11 repelling beads joined by 10 springs into a tree

Classical beads a to k move in three dimensions. Each of the springs ab, bc, cd, ck, de, dh, ef, eg, hi, hj has the energy r²/2, and each of the 55 pairs of beads adds 1/r, r being their distance. Springs can cross. Enclose the lowest energy E₀.

Bounds are rounded outwards (lower ones down, upper ones up), the best c down, and energies in other dimensions up. Unless stated otherwise, gaps come from the printed bounds.

For any w > 0, 1/r ≥ m(w) − wr²/2 with m = (3/2)w^(1/3), and equality at w = 1/r³. Giving each pair a weight w leaves Σ m(w) plus a quadratic form in the positions, with the matrix Ω = L − L(w), where L is the springs' graph Laplacian and L(w) that of the weights. So Ω ⪰ 0 proves E₀ ≥ Σ m(w).

Equal weights. The degrees are 1, 2, 3, 3, 3, 1, 1, 3, 1, 1, 1, and det(λ − L) = λ(λ − 1)²(λ² − 4λ + 1)(λ⁶ − 14λ⁵ + 73λ⁴ − 176λ³ + 197λ² − 88λ + 11). Its lowest nonzero root, 0.19945, must cover the eigenvalue 11w of L(w), so w = 0.01813 (rounded down) and E₀ ≥ 21.67.

Paths. There are 10, 13, 14, 14, 4 pairs at graph distances D = 1, 2, 3, 4, 5. Try w = c/D³. By Cauchy–Schwarz a pair's r² is at most D times the sum of r² along a shortest path, so it loads each spring there by c/D², shared equally among such paths. The loads, divided by c, are
cd: 1 + 4/4 + 9/9 + 10/16 + 4/25 = 3.785
de dh: 1 + 4/4 + 8/9 + 9/16 + 2/25 = 3.5314
bc: 1 + 3/4 + 4/9 + 6/16 + 4/25 = 2.7294
ck: 1 + 2/4 + 3/9 + 4/16 = 2.0833
ef eg hi hj: 1 + 2/4 + 2/9 + 4/16 + 1/25 = 2.0122
ab: 1 + 1/4 + 2/9 + 2/16 + 4/25 = 1.7572
Loads up to 1 keep Ω ⪰ 0, so c ≈ 0.2642. The unrounded c gives m ≈ 0.9625, 0.4813, 0.3208, 0.2406, 0.1925 and E₀ ≥ 24.51. Testing Ω directly allows c = 0.3768, for 27.59.

Free weights. E is convex in the Gram matrix of the beads, so its minimum in 10 dimensions is easy to find, and its unrounded distances give the best w, here rounded down.
pairs | D | r | w | m | r in 3D
ab | 1 | 1.182 | 0.605 | 1.2687 | 1.18
bc | 1 | 1.465 | 0.317 | 1.0228 | 1.47
cd | 1 | 1.737 | 0.19 | 0.8623 | 1.74
ck | 1 | 1.230 | 0.537 | 1.2192 | 1.23
de dh | 1 | 1.665 | 0.216 | 0.9000 | 1.67
ef eg hi hj | 1 | 1.251 | 0.51 | 1.1984 | 1.25
ac | 2 | 2.646 | 0.0539 | 0.5666 | 2.65
bd | 2 | 3.061 | 0.0348 | 0.4897 | 3.07
bk | 2 | 1.973 | 0.13 | 0.7599 | 1.97
ce ch | 2 | 2.980 | 0.0377 | 0.5030 | 2.98
df dg di dj | 2 | 2.697 | 0.0509 | 0.5559 | 2.70
dk | 2 | 2.590 | 0.0575 | 0.5790 | 2.59
eh | 2 | 2.817 | 0.0447 | 0.5323 | 2.82
fg ij | 2 | 1.778 | 0.177 | 0.8422 | 1.77
ad | 3 | 4.213 | 0.0133 | 0.3554 | 4.22
ak | 3 | 2.960 | 0.0385 | 0.5065 | 2.95
be bh | 3 | 4.171 | 0.0137 | 0.3589 | 4.18
cf cg ci cj | 3 | 3.877 | 0.0171 | 0.3864 | 3.88–3.89
ei ej fh gh | 3 | 3.699 | 0.0197 | 0.4051 | 3.70
ek hk | 3 | 3.696 | 0.0198 | 0.4058 | 3.70
ae ah | 4 | 5.253 | 0.00689 | 0.2854 | 5.26
bf bg bi bj | 4 | 4.971 | 0.00814 | 0.3017 | 4.84–5.11
fi fj gi gj | 4 | 4.481 | 0.0111 | 0.3346 | 4.30–4.66
fk gk ik jk | 4 | 4.515 | 0.0108 | 0.3316 | 4.30–4.73
af ag ai aj | 5 | 5.990 | 0.00465 | 0.2504 | 5.79–6.20
Ω has the diagonal 0.257, 0.853, 1.758, 2.069, 1.602, 0.18, 0.18, 1.602, 0.18, 0.18, 0.154, and exact elimination finds only the positive pivots 0.257, 0.246, 0.283, 0.429, 0.835, 0.002, 0.002, 0.04, 0.001, 0.0006. So E₀ ≥ 29.809. Weights of 14 digits (0.01 s) give 29.8303, and with the best of 150 descents in 3D,
29.8303 ≤ E₀ ≤ 29.8376.

Relative to the upper bound, the gap is 27% with equal weights, 18% with paths, 7.5% with the best c and 0.024% with free weights. The relaxed optimum spans 5 dimensions (numerically), with Σx² = 41.5, 22.5, 2.99, 1.58, 1.58 along its principal axes. The trial has Σx² = 41.7, 22.5, 6.03. Of the gap, from unrounded values, 0.2% is the quadratic form Ω, and the tangents lose 99.8%, led by the rows of fk (41.3%), fi (28.4%) and af (15.8%). The best energies found in 1D (40.4090) and in 2D (29.9696) obey the same bound.